Weighted clusters for the spin-1/2 Heisenberg model on a bond-depleted body-centred cubic lattice, J = (1, 0.6, −0.6)

Spins 1/2 sit on an infinite body-centred cubic lattice with 1/6 of its bonds removed. Its 3D cell has three sites (A, B1, B2), and B1(1,1,0) is B1 shifted by (1,1,0) cells. Each cell's ten bonds form three symmetry classes:
class 1, J₁ = 1: A–B1, A–B1(1,1,0), A–B2, A–B2(1,1,0) (making one-dimensional strands)
class 2, J₂ = 0.6: B1–B2(0,0,1), B1–B2(−1,−1,1) (making chains)
class 3, J₃ = −0.6: A–B1(1,0,0), A–B1(0,1,0), A–B2(1,0,0), A–B2(0,1,0) (making one-dimensional strands)
H = Σ J Sᵢ·Sⱼ counts each bond once, with ħ = 1. Bound the ground-state energy per site, e.

Bounds are rounded outwards (lower ones down, upper ones up). Gaps and percentages come from the printed numbers.

Let c₁, c₂, c₃ be the means of ⟨S·S⟩ over each class. Then e = (4/3)c₁ + 0.4 c₂ − 0.8 c₃. Adding angular momenta shows −c₃ ≥ −1/4 on a bond, 4c₁ ≥ −3/2 on a four-arm star (A, B1, B2, B1(1,1,0), B2(1,1,0)) and 2c₁ + 2c₂ ≥ −3/2 on a four-arm star (B1, A, B2(0,0,1), A(−1,−1,0), B2(−1,−1,1)). Multiplying by 0.8, 7/30 and 0.2 and summing gives e ≥ −0.8500.

Any state bounds e from above. These repeat a unit along the given cell vectors, perhaps with commuting or disjoint gates on top, so that interval arithmetic can evaluate them on the infinite lattice.
optimized unit | repeated by | e ≤
six unentangled spins | (1,1,0) (1,0,−1) (1,−1,0) | −0.6333
six spins with 20 commuting gates exp(−iθSᶻSᶻ), one a bond, in local axes | (1,1,0) (1,0,−1) (1,−1,0) | −0.7185
one 16-site and one 2-site cluster | (2,1,−1) (1,0,1) (0,2,0) | −0.6972
one 16-site and one 2-site cluster joined by three 4-site gates | (2,1,−1) (1,0,1) (0,2,0) | −0.7195

For Anderson's cluster bound, spread one cell's total couplings, 4 for c₁, 1.2 for c₂ and −2.4 for c₃, over the matching terms in a cluster, to make an operator W. Averaged over its symmetry copies, ⟨W⟩ = 3e in the ground state, so e ≥ λ/3 for its lowest eigenvalue λ. The weights can be tuned, and other terms added with weights that cancel over equivalent places, since neither changes that average. These are six of 50 clusters tried with tuned weights, each the best trade-off of bound and simplicity in its size range, except V, picked as a weaker contrast:
I, a class-1 bond with five of its twelve neighbours: A, B1, B2(0,0,1), B1(1,1,0), B2, A(−1,0,0), A(0,−1,0)
II, a class-3 bond with seven of its twelve neighbours: A, B1(1,0,0), B2(1,0,0), A(1,0,0), A(0,−1,0), B1, B1(1,1,0), B2(1,0,1), B2(0,−1,1)
III, a class-3 bond with nine of its twelve neighbours: A, B1(1,0,0), B2(1,0,0), A(1,0,0), A(0,−1,0), B1, B1(1,1,0), B2, B2(1,1,0), B2(1,0,1), B2(0,−1,1)
IV, a class-3 bond with ten of its twelve neighbours and one further site: A, B1(1,0,0), B2(1,0,0), A(1,−1,0), A(1,0,0), A(0,−1,0), B1, B1(1,1,0), B2, B2(1,1,0), B2(1,0,1), B2(0,−1,1), A(0,−1,1)
V, A with four of its eight neighbours and eight further sites: A, B1, B2, B1(1,1,0), B2(1,1,0), B2(0,0,1), B1(1,1,−1), A(1,1,0), A(−1,−1,0), A(1,0,0), A(−1,0,0), A(0,1,0), A(0,−1,0)
VI, a class-3 bond with ten of its twelve neighbours and two further sites: A, B1(1,0,0), B2(1,0,0), A(1,−1,0), A(1,0,0), A(0,−1,0), B1, B1(1,1,0), B2(0,0,1), B2, B2(1,1,0), B2(1,0,1), B2(0,−1,1), A(0,−1,1)

The table has certified lower bounds on e, with the number of free weights in brackets. The gap is from a row's best bound to the best trial state's energy, relative to that energy's magnitude, 0.7195.
cluster | sites | bonds by class | equal weights | tuned weights | added pair terms | added four-site terms | gap | seconds
I | 7 | 3+2+4 | −0.8941 | −0.8815 (4) | none free | −0.8808 (8) | 22% | <0.1
II | 9 | 6+2+4 | −0.8672 | −0.8441 (4) | −0.8441 (5) | −0.8439 (8) | 17% | 0.1
III | 11 | 8+2+6 | −0.8228 | −0.7843 (6) | −0.7833 (12) | −0.7832 (110) | 8.9% | 2
IV | 13 | 10+2+8 | −0.8467 | −0.7841 (9) | −0.7825 (21) | not run | 8.8% | 2
V | 13 | 8+4+8 | −0.8321 | −0.8145 (1) | −0.8036 (3) | −0.8036 (8) | 12% | 0.7
VI | 14 | 10+4+9 | −0.8489 | −0.7841 (11) | −0.7816 (29) | not run | 8.6% | 5
On VI, tuned weights close 50% of the gap from −0.8489 and added pair terms 1.9%. The 11 sites of III beat the 13 of V by 0.0204.

Number the sites of III from 1 to 11. Each row's terms share its weight evenly.
for | terms | equal weight | mean in a ground state of that W | tuned weight
c₁ | 1–6, 1–7 | 1 | −0.364 | 1.4
c₁ | 1–8, 1–9 | 1 | −0.364 | 1.3
c₁ | 2–4, 2–5 | 1 | −0.298 | 1.3
c₁ | 3–4, 3–5 | 1 | −0.434 | 0
c₂ | 2–10, 2–11 | 1.2 | −0.417 | 1.2
c₃ | 1–2 | −0.4 | 0.173 | −3
c₃ | 1–3 | −0.4 | 0.201 | 0
c₃ | 4–7, 5–6 | −0.8 | 0.224 | 0.3
c₃ | 4–9, 5–8 | −0.8 | 0.224 | 0.3
Equal weights let c₁ be −0.434 on 3–4 but −0.298 on the equivalent 2–4. Tuning gives these two terms the weights 0 and 0.65, and both means become −0.353 in a mixture of the tuned W's lowest states. For total Sᶻ = 3/2, 5/2, 7/2, 9/2, 11/2, W's lowest levels are −2.3537, −2.3537, −2.3537, −0.9279, 0.7000, and no other sector goes below the least of them. With these rounded weights, interval Cholesky factorization proves W ≥ −2.3538, so e ≥ −0.7846. The table's −0.7843 comes from a separate certificate, with the weights tuned to seven decimals.

That optimum still tells apart operators that the lattice makes equivalent. Added terms equalize the set below, the best of up to four tried, using one of the six further free weights.
added terms | mean beforehand | weight
S·S on 2–3 | 0.246 | −0.5786
S·S on 6–8, 7–9 | 0.250 | 0.5786
The nine earlier weights are now 1.3704, 1.3704, 1.2633, −0.0041, 1.2, −2.9871, −0.0339, 0.3105, 0.3105. With this rounding, W ≥ −2.3520, so e ≥ −0.7840, a gain of 0.0006. The table's −0.7833 comes from a separate certificate, with all twelve free weights tuned to seven decimals.

The best lower bound is the table's entry for VI with added pair terms, whose certificate isn't printed. So −0.7816 ≤ e ≤ −0.7195, which is 0.0862 to 0.1483 below the unentangled state's −0.6333. Quantum Monte Carlo on 1152 sites at temperature 1/40 gives an uncertified −0.7315 ± 0.0002, 81% of the way from the lower bound to the upper.
uncertified mean | optimum of cluster VI | best trial state | difference × coefficient in e
c₁ | −0.3495 | −0.3304 | 0.0255
c₂ | −0.3460 | −0.2802 | 0.0263
c₃ | 0.2214 | 0.2087 | 0.0102
The last column adds up to 0.0620, which differs from cluster VI's gap of 0.0621 owing to rounding.

Retuning cluster IV, without added terms, at other values of J₂ gives these bounds, beside its uncertified means:
J₂ | e ≥ | c₁ | c₂ | c₃
0 | −0.6733 | −0.37 | 0.11 | 0.23
0.2 | −0.7015 | −0.36 | −0.26 | 0.23
0.4 | −0.7402 | −0.36 | −0.31 | 0.22
0.8 | −0.8313 | −0.35 | −0.36 | 0.22
1 | −0.8807 | −0.34 | −0.38 | 0.22
1.4 | −0.9843 | −0.33 | −0.40 | 0.22
Used as a trial state at another J₂, the original ground state has energy e + ((2/3)c₂)(J₂ − 0.6), which can't be below that row's bound. Since e ≤ −0.7195, J₂ = 1.4 gives c₂ ≥ (−0.9843 + 0.7195)/(8/15) ≥ −0.497 and J₂ = 0 gives c₂ ≤ (−0.6733 + 0.7195)/(−0.4) ≤ −0.115.